Spectral gap of wires joined as a Petersen graph

The wires are AB, AF, BC, BG, CD, CH, DE, DI, EJ, FI, GI, GJ, HJ of length 1; AE, FH of length 4. The Hamiltonian is −d²/dx², with ψ continuous and outgoing slopes that add up to zero at each vertex, so λ₁ = 0. Bound the gap λ₂. Does an extra wire raise it or lower it?

Bounds are rounded outwards (lower ones down, upper ones up). Percentages and ratios come from the printed bounds.

No single cut disconnects the graph, so rearrangement compares it with a ring of the same length 21: λ₂ ≥ 4π²/441 ≥ 0.0895.

From above, take ψ linear on each wire, with A = 11, B = 2, C = −5, D = −5, E = −7, F = 11, G = −2, H = −7, I = 2, J = −8.

wire | ℓ | ∫ψ′² | ∫ψ | ∫ψ²
AB | 1 | 81 | 13/2 | 49
AE | 4 | 81 | 8 | 124
AF | 1 | 0 | 11 | 121
BC | 1 | 49 | −3/2 | 19/3
BG | 1 | 16 | 0 | 4/3
CD | 1 | 0 | −5 | 25
CH | 1 | 4 | −6 | 109/3
DE | 1 | 4 | −6 | 109/3
DI | 1 | 49 | −3/2 | 19/3
EJ | 1 | 1 | −15/2 | 169/3
FH | 4 | 81 | 8 | 124
FI | 1 | 81 | 13/2 | 49
GI | 1 | 16 | 0 | 4/3
GJ | 1 | 36 | −5 | 28
HJ | 1 | 1 | −15/2 | 169/3
all | 21 | 500 | 0 | 2162/3

Its mean is zero, so λ₂ ≤ 500/(2162/3) = 750/1081 ≤ 0.6939.

On all such functions, ∫ψ′² − 0.69∫ψ² has the diagonal (0.87, 2.31, 2.31, 2.31, 0.87, 0.87, 2.31, 0.87, 2.31, 2.31) and the off-diagonals −1.115 for ℓ = 1 and −0.71 for ℓ = 4. Of its pivots 0.870, 0.881, 0.899, 0.927, −9.10, 1.01, 1.86, 0.408, 1.77, 0.034, one is negative, so these functions' gap exceeds 0.69. The rest of a general ψ vanishes at the vertices, adds its energy without a cross term, and costs at least π²/16. By Cauchy–Schwarz, 1/λ₂ ≤ 1/0.69 + 16/π², so λ₂ ≥ 0.3256. Dividing the wires into equal elements, the same two arguments give:

length | nodes | lower | upper | width/upper | time
1 | 16 | 0.387 | 0.403 | 4.0% | 2 ms
1/2 | 37 | 0.3893 | 0.3933 | 1.0% | 2 ms
1/4 | 79 | 0.38992 | 0.39089 | 0.25% | 5 ms
1/8 | 163 | 0.39005 | 0.39030 | 0.064% | 20 ms

On a wire of length ℓ, a solution of energy k² is fixed by its end values, which allows an exact count. The number of levels below k² is Σ⌊kℓ/π⌋ plus the number of negative Gaussian pivots of the vertex matrix with diagonal Σ cot kℓ and off-diagonals −1/sin kℓ.

Here every kℓ is below π, so only the pivots count.

k | pivots, A to J | count
0.62457 | 1.44, 2.13, 2.79, 3.11, −5.54, 1.97, 3.51, 0.065, 0.013, 2.58 | 1
0.62458 | 1.44, 2.13, 2.79, 3.11, −5.54, 1.97, 3.51, 0.064, −0.018, 2.58 | 2

The count alone gives 0.390087 ≤ λ₂ ≤ 0.390101, and its lower bound is 4.4 times the first one.

An extra wire adds both a connection and some length. The same count is repeated for four of the 45 pairs of vertices, starting where the trial ψ differs most.

added | ℓ | trial ψ at its vertices | new λ₂ ≥ | new λ₂ ≤ | change of midpoint
AJ | 1 | 11, −8 | 0.39219 | 0.39220 | +0.54%
AJ | 3 | 11, −8 | 0.38672 | 0.38673 | −0.86%
AJ | 8 | 11, −8 | 0.17124 | 0.17125 | −56%
BJ | 1 | 2, −8 | 0.39028 | 0.39029 | +0.05%
BJ | 3 | 2, −8 | 0.38975 | 0.38976 | −0.09%
BJ | 8 | 2, −8 | 0.16542 | 0.16543 | −58%
CI | 1 | −5, 2 | 0.38972 | 0.38973 | −0.09%
CI | 3 | −5, 2 | 0.38718 | 0.38719 | −0.75%
CI | 8 | −5, 2 | 0.16479 | 0.16480 | −58%
CH | 1 | −5, −7 | 0.39353 | 0.39354 | +0.88%
CH | 3 | −5, −7 | 0.36191 | 0.36192 | −7.2%
CH | 8 | −5, −7 | 0.15143 | 0.15145 | −61%

Among these, the largest rise is 0.88%, for CH of length 1, and the largest fall is 61%, for CH of length 8.